Young-diagram inequalities for the SU(3) three-leg ladder

For each n ∈ ℤ, the sites aₙ, bₙ and cₙ have three states (colours), P swaps two sites, and

H = Σₙ [−P(aₙ, aₙ₊₁) − P(bₙ, bₙ₊₁) − P(cₙ, cₙ₊₁) + 2 [P(aₙ, bₙ) + P(bₙ, cₙ)]].

Bound the ground-state energy per cell, e, in exact rationals.

Bounds and percentage ranges are rounded outwards (lower ends down, upper ends up). The gap and percentages come from the printed bounds.

Averaged over n, let x = ⟨P(aₙ, aₙ₊₁) + P(cₙ, cₙ₊₁)⟩/2, y = ⟨P(bₙ, bₙ₊₁)⟩ and z = ⟨P(aₙ, bₙ) + P(bₙ, cₙ)⟩/2, so that e = −2x − y + 4z. A block here is two groups of sites, with one coupling inside each and one between them. The sum P(A) of all swaps in a group equals Σ(column − row) over the boxes of its Young diagram, which has at most three rows and is written by row lengths. The swaps across are P(A; B) = P(A ∪ B) − P(A) − P(B), and α⊗β → γ gives the diagrams of A, B and A ∪ B. A block's lowest level, averaged over its images under the lattice's symmetries, is a linear inequality on the means, and a linear program combines these.

Single bonds give x ≤ 1, y ≤ 1 and z ≥ −1, so e ≥ −2 − 1 − 4 = −7. Such blocks of three, four, five or six gain nothing in x, y and z alone.

All two-group blocks of up to six among seven consecutive sites (ordered a₁, b₁, c₁, a₂, …), with 10 unknowns, stay at −7.

From above, take products of antisymmetrized blocks. A swap is −1 inside one, and between blocks its mean is the chance of equal colours. Periods of 1, 2, 3 and 4 cells were searched.
- Single sites, repeated every cell: give colour 1 to a₁, c₁ and colour 2 to b₁. Then x = 1, y = 1 and z = 0, so e ≤ −3.
- Pairs, repeated every cell: antisymmetrize b₁c₁ in colours {1, 2}; give colour 3 to a₁. Then x = (1 + 1/2)/2 = 3/4, y = 1/2 and z = (0 − 1)/2 = −1/2, so e ≤ −4.
- Up to three sites, repeated every cell: antisymmetrize a₁b₁c₁ in a singlet. Then x = 1/3, y = 1/3 and z = −1, so e ≤ −5.

Numerically, weighted clusters of 9 sites certify e ≥ −5.656 (2 s for the best cluster tried), and a matrix-product state of bond dimension 32 certifies e ≤ −5.542 (3 s). The gap between the rational bounds −7 and −5 is 2.00, about 34% of the best upper bound's depth below the infinite-temperature energy of 1/3. By the numerical bounds, the rational lower bound's own error is 67 to 73% of that gap.

The matrix-product state has x = 0.6910, y = 0.5703 and z = −0.8976 (uncertified). Its excess over −7 is the sum of each inequality's slack times its multiplier:

inequality | slack | multiplier | product
x ≤ 1 | 0.3090 | 2 | 0.6180
y ≤ 1 | 0.4297 | 1 | 0.4297
z ≥ −1 | 0.1024 | 4 | 0.4096

These products, from the rounded means, add up to 1.4573.